Casimir inequalities for the spin-(1, ½) Heisenberg comb on a J₁–J₂ backbone

Each cell n ∈ ℤ has spins aₙ and bₙ of lengths 1 and ½ (ħ = 1), and

H = Σₙ [−aₙ·aₙ₊₁ + aₙ·bₙ + aₙ·aₙ₊₂].

Bound the ground-state energy per cell, e, in exact rationals by adding angular momenta.

Bounds and percentage ranges are rounded outwards (lower ends down, upper ends up), but a fraction's decimal after ≈ is rounded to the nearest. The gap and percentages come from the printed bounds.

Averaged over n, let x = ⟨aₙ·aₙ₊₁⟩, y = ⟨aₙ·bₙ⟩ and z = ⟨aₙ·aₙ₊₂⟩, so that e = −x + y + z. A block here is two groups of spins, with one coupling inside each and one between them. The pairs in a group of total length A add up to [A(A + 1) − Σs(s + 1)]/2, and groups of lengths A ≥ B have a scalar product in [−B(A + 1), AB]. A block's lowest level, averaged over its images under the lattice's symmetries, is a linear inequality on the means, and a linear program combines these.

Single bonds give x ≤ 1, y ≥ −1 and z ≥ −2, so e ≥ −1 − 1 − 2 = −4.

Blocks of three spins:
- With a₁ + a₃ of length 0, 1 or 2, −a₂·(a₁ + a₃) + a₁·a₃ is at least 0 − 2 = −2, −1 − 1 = −2 or −2 + 1 = −1, so −2x + z ≥ −2 (the last optimum had −4).
- a₃·(a₁ + a₅) ≥ −1×(2 + 1), so z ≥ −3/2 (was −2).
Then e = (1/2)(−2x + z) + y + (1/2)z ≥ −1 − 1 − 3/4 = −11/4 = −2.75. An optimal point is x = 1/4, y = −1, z = −3/2.

Blocks of four spins:
- a₃·(a₁ + b₃ + a₅) ≥ −1×(5/2 + 1), so y + 2z ≥ −7/2 (was −4).
Then e = (1/2)(−2x + z) + (3/4)y + (1/4)(y + 2z) ≥ −1 − 3/4 − 7/8 = −21/8 = −2.625. An optimal point is x = 3/8, y = −1, z = −5/4. Such blocks of five or six gain nothing in x, y and z alone.

Bring in the uncoupled p = ⟨aₙ·bₙ₊₁ + bₙ·aₙ₊₁⟩/2, q = ⟨aₙ·bₙ₊₂ + bₙ·aₙ₊₂⟩/2 and r = ⟨aₙ·bₙ₊₃ + bₙ·aₙ₊₃⟩/2, which must cancel in the end:
- With a₁ + a₃ and a₂ + b₂ of lengths (0, ½), (0, 3/2), (1, ½), (1, 3/2), (2, ½) or (2, 3/2), −2 (a₁ + a₃)·(a₂ + b₂) + a₁·a₃ + 2 a₂·b₂ is at least −4, −1, −4, −3, −3 or −4, so −4x + 2y + z − 4p ≥ −4.
- With b₁ + a₂ + a₄ of length ½, 3/2 or 5/2, −3 a₃·(b₁ + a₂ + a₄) + 2 (b₁·a₂ + b₁·a₄ + a₂·a₄) is at least −3/2 − 4 = −11/2, −9/2 − 1 = −11/2 or −15/2 + 4 = −7/2, so −6x + 2z + 2p − 3q + 2r ≥ −11/2.
- With a₃ + a₄ of length 0, 1 or 2, −4 b₁·(a₃ + a₄) + a₃·a₄ is at least 0 − 2 = −2, −2 − 1 = −3 or −4 + 1 = −3, so x − 4q − 4r ≥ −3.
- With a₃ + b₃ of length ½ or 3/2, (a₁ + a₅)·(a₃ + b₃) + 2 a₃·b₃ is at least −3/2 − 2 = −7/2 or −9/2 + 1 = −7/2, so y + z + q ≥ −7/4.
Then e = (1/15)(−4x + 2y + z − 4p) + (2/15)(−6x + 2z + 2p − 3q + 2r) + (1/15)(x − 4q − 4r) + (1/5)y + (2/3)(y + z + q) ≥ −4/15 − 11/15 − 1/5 − 1/5 − 7/6 = −77/30 ≈ −2.5667. An optimal point is x = 19/60, y = −1, z = −5/4, p = −31/240, q = 1/2, r = 79/240.

Bring in the uncoupled t = ⟨aₙ·aₙ₊₄⟩, which must cancel in the end:
- With a₁ + b₃ + a₅ of length ½, 3/2 or 5/2, 5 a₃·(a₁ + b₃ + a₅) + 2 (a₁·b₃ + a₁·a₅ + b₃·a₅) is at least −5 − 4 = −9, −25/2 − 1 = −27/2 or −35/2 + 4 = −27/2, so 5y + 10z + 4q + 2t ≥ −27/2.
- With a₁ + a₅ and a₃ + b₃ of lengths (0, ½), (0, 3/2), (1, ½), (1, 3/2), (2, ½) or (2, 3/2), 4 (a₁ + a₅)·(a₃ + b₃) + a₁·a₅ + 8 a₃·b₃ is at least −10, 2, −13, −7, −13 or −13, so 8y + 8z + 8q + t ≥ −13.
- With a₁ + b₂ of length ½ or 3/2, −3 a₅·(a₁ + b₂) + 2 a₁·b₂ is at least −3/2 − 2 = −7/2 or −9/2 + 1 = −7/2, so 2p − 3r − 3t ≥ −7/2.
Then e = (43/550)(−4x + 2y + z − 4p) + (3/25)(−6x + 2z + 2p − 3q + 2r) + (9/275)(x − 4q − 4r) + (353/1100)y + (7/220)(5y + 10z + 4q + 2t) + (1/22)(8y + 8z + 8q + t) + (2/55)(2p − 3r − 3t) ≥ −86/275 − 33/50 − 27/275 − 353/1100 − 189/440 − 13/22 − 7/55 = −5587/2200 ≈ −2.5395. An optimal point is x = 102/275, y = −1, z = −2571/2200, p = −287/1760, q = 2021/4400, r = 1687/4400, t = 371/550.

All two-group blocks of up to six among nine consecutive spins (ordered a₁, b₁, a₂, …), with 13 unknowns, give e ≥ −2.4788 from 12 inequalities, a separate certificate that is not printed. The uncoupled p, q, r and t were picked with hindsight, by trying subsets of the means in this program's certificate.

From above, take products of blocks in which two groups at full length are coupled to their least total spin. The projection theorem gives the moments, and a bond between blocks has their product. Periods of 1, 2, 3 and 4 cells were searched.
- Single spins, repeated every four cells: point a₁, a₂, b₃, b₄ up and b₁, b₂, a₃, a₄ down. Then x = (2×1 − 2×1)/4 = 0, y = −1/2 and z = −1, so e ≤ −3/2 = −1.5.
- Pairs: nothing lower was found.
- Up to five spins, repeated every four cells: couple a₁ + b₃ (spin 3/2) with b₁ + a₃ (spin 3/2) to a singlet, so that, for example, ⟨a₁·a₃⟩ = −5/3, ⟨b₁·b₃⟩ = −5/12 and ⟨a₁·b₁⟩ = −5/6; likewise a₂ + b₄ with b₂ + a₄. Then x = 0, y = −5/6 and z = (−2×5/3 + 2×0)/4 = −5/6, so e ≤ −5/3 ≈ −1.6667.

Numerically, weighted clusters of 10 spins certify e ≥ −2.249 (0.6 s for the best cluster tried), and a matrix-product state of bond dimension 32 certifies e ≤ −2.089 (2 s). The gap between the rational bounds −2.4788 (from all two-group blocks) and −5/3 is 0.8121, about 39% of |e| ≈ 2.089. By the numerical bounds, the rational lower bound's own error is 28 to 48% of that gap.

The matrix-product state has x = 0.1535, y = −0.8487, z = −1.0870, p = −0.0897, q = 0.3970, r = 0.1237 and t = 0.5506 (uncertified). Its excess over −5587/2200, which includes its own error, is the sum of each inequality's slack times its multiplier:

inequality | slack | multiplier | product
−4x + 2y + z − 4p ≥ −4 | 0.9604 | 43/550 | 0.0751
−6x + 2z + 2p − 3q + 2r ≥ −11/2 | 1.2820 | 3/25 | 0.1538
x − 4q − 4r ≥ −3 | 1.0707 | 9/275 | 0.0350
y ≥ −1 | 0.1513 | 353/1100 | 0.0486
5y + 10z + 4q + 2t ≥ −27/2 | 1.0757 | 7/220 | 0.0342
8y + 8z + 8q + t ≥ −13 | 1.2410 | 1/22 | 0.0564
2p − 3r − 3t ≥ −7/2 | 1.2977 | 2/55 | 0.0472

These products, from the rounded means, add up to 0.4503.

With coupling J on the y and z bonds, e = −x + Jy + Jz. Keep to coupled pairs. Other blocks then matter too:
- With a₁ + a₃ of length 0, 1 or 2, −2 a₂·(a₁ + a₃) + a₁·a₃ is at least 0 − 2 = −2, −2 − 1 = −3 or −4 + 1 = −3, so −4x + z ≥ −3.

J | optimal x, y, z | e ≥
0 to 1/4 | 1, −1, 1 | −1
1/4 to 1/2 | 1/2, −1, −1 | −1/2 − 2J
1/2 to 4 | 3/8, −1, −5/4 | −3/8 − (9/4)J